Closed-walk bounds for the Γ-matrix Kitaev model on a planar tiling (4³; 4⁴; 4⁵), K = (2, 2, 3)

Spins 3/2, each with five anticommuting Hermitian matrices Γ that square to 1, sit on an infinite planar tiling with the polygons (4³; 4⁴; 4⁵) around its vertices. Its 2D cell has five sites (A1, A2, B, C1, C2), and B(1,0) is B shifted by (1,0) cells. Each cell's ten bonds form three symmetry classes:
class 1, K₁ = 2: A1–B, A1–B(1,0), A2–B(0,1), A2–B(1,1) (making one-dimensional strands)
class 2, K₂ = 2: A1–C2, A1–C2(−1,0), A2–C1, A2–C1(1,0) (making chains)
class 3, K₃ = 3: A1–C1, A2–C2 (making dimers)
A site uses a different Γ for each of its bonds in H = Σ K ΓᵢΓⱼ. Bound the ground-state energy per site, e, without assuming a flux sector.

Bounds are rounded outwards (lower ones down, upper ones up), and any percentage after “over” down. Gaps come from the printed bounds.

Kitaev's mapping turns H into free Majorana fermions with conserved bond signs uᵢⱼ = −uⱼᵢ = ±1. For the best signs, e = −⟨|ε|⟩/2, averaged over the eigenvalues ε of Mᵢⱼ = iKuᵢⱼ. Row sums show |ε| ≤ 11. The moments μₙ = ⟨εⁿ⟩ count closed walks, and odd loops cancel against their reverses. Let w₁, w₂, w₃, w₄, w₅, w₆, w₇ be the mean product of iu around these loops, from −1 (π flux) to 1:
w₁: A1–C1–A2–C2, two squares a cell
w₂: A1–C2–A1(1,0)–B(1,0), two squares a cell
w₃: A1–B–A2(0,−1)–B(1,0), one square a cell
w₄: A1–C1–A2–C2–A1(1,0)–B(1,0), four hexagons a cell
w₅: A1–C1–A2–C1(1,0)–A1(1,0)–B(1,0), two hexagons a cell
w₆: A1–C2–A2–C1–A2(−1,0)–C2(−1,0), two hexagons a cell
w₇: A1–B–A2(0,−1)–B(1,0)–A1(1,0)–C2, four hexagons a cell
With ΣK² = 25 at A1, 16 at B and 17 at C1,
  μ₂ = 20
  μ₄ = 3588/5 + (576/5)w₁ + (256/5)w₂ + (128/5)w₃
  μ₆ = 150628/5 + (50112/5)w₁ + (25728/5)w₂ + (12672/5)w₃ + (6912/5)w₄ + (3456/5)w₅ + (3456/5)w₆ + (3072/5)w₇
  μ₈ = 6897412/5 + (3413376/5)w₁ + (1928192/5)w₂ + 190208w₃ + 175104w₄ + (419328/5)w₅ + (465408/5)w₆ + (425984/5)w₇ + (493568/5)v
where −1 ≤ v ≤ 1 averages the 51 further loops a cell that 8 steps can trace.

Per cell, M maps the amplitudes of three B and C sites onto only two A sites, so 1/5 of the modes are zero in every sector. Leaving those out makes μ₀ = 4/5. Cauchy–Schwarz gives e ≥ −√(μ₀μ₂)/2 ≥ −2.0000. An even polynomial that touches t = |ε| from above at 5 and 9 uses more:
  488025 + 35671t² − 257t⁴ + t⁶ − 246960t = (t − 5)²(t − 9)²(241 + 28t + t²) ≥ 0.
Averaging gives 246960⟨|ε|⟩ ≤ 4747712/5 − 19584w₁ − (40064/5)w₂ − (20224/5)w₃ + (6912/5)w₄ + (3456/5)w₅ + (3456/5)w₆ + (3072/5)w₇, which is at most 4922816/5, at w₁ = −1, w₂ = −1, w₃ = −1, w₄ = 1, w₅ = 1, w₆ = 1 and w₇ = 1. So e ≥ −153838/77175 > −1.9934.

For a trial sector, take u = 1 along each bond as listed, but −1 on A1–C2, A2–C1(1,0), A1(0,1)–B(0,1), A2(0,1)–B(0,2) and A2(0,1)–C2(0,1), repeated by (1,0) and (1,−2). Then w₁ = −1, w₂ = −1, w₃ = −1, w₄ = 1, w₅ = −1, w₆ = 1 and w₇ = 1, and this sector has μ₄ = 2628/5 and μ₆ = 14420. Hölder's inequality gives e ≤ −√(μ₂³/μ₄)/2 ≤ −1.9506, and polynomials under |ε| of degree 8 and 60 give −1.9861 and −1.9868. An uncertified band sum is −1.9869.

Any even polynomial above |ε| on [0, 11] bounds e from below once every loop is given its worst flux. A linear program picks one of each degree, and Sturm's theorem checks it. An entry keeps the bound of an earlier polynomial, of the same or a lower degree, where that is higher. The last two columns describe the uncertified optimum, and like the gap they use the loop relations.
degree | loop types | e ≥ | with loop relations | relative gap to −1.9868 | touches at t | w₁, w₂, w₃, w₄
2 | 0 | −2.0000 | −2.0000 | 0.66% | 5.0 | –
4 | 3 | −1.9950 | −1.9950 | 0.41% | 5.0, 11.0 | −1, −1, −1
6 | 7 | −1.9934 | −1.9870 | 0.010% | 4.4, 5.5 | −1, −1, −1, 1
8 | 26 | −1.9934 | −1.9870 | 0.010% | 4.4, 5.5, 11.0 | −1, −1, −1, 1
10 | 101 | −1.9934 | −1.9869 | 0.0050% | 4.3, 5.0, 5.7 | −1, −1, −1, 1
Loops of types 1 and 4 merge into one of type 5, whose sign is their product. That relation requires −w₁ + w₄ + w₅ ≤ 1. Without the relations, the optimum at degree 6 has w₁ = −1, w₄ = 1 and w₅ = 1, which makes the left side 3.

The best lower bound is the table's entry for degree 10 with loop relations, from a separate polynomial that isn't printed. So −1.9869 ≤ e ≤ −1.9868. At degree 10 with the loop relations, w₁ ≥ −0.99 would force e ≥ −1.9863, so over 99% of those squares have π flux; and w₂ ≥ −0.99 would force e ≥ −1.9867, so over 99% of those squares have π flux; and w₃ ≥ −0.98 would force e ≥ −1.9866, so over 99% of those squares have π flux. Only w₁, w₂ and w₃ were tested in this way.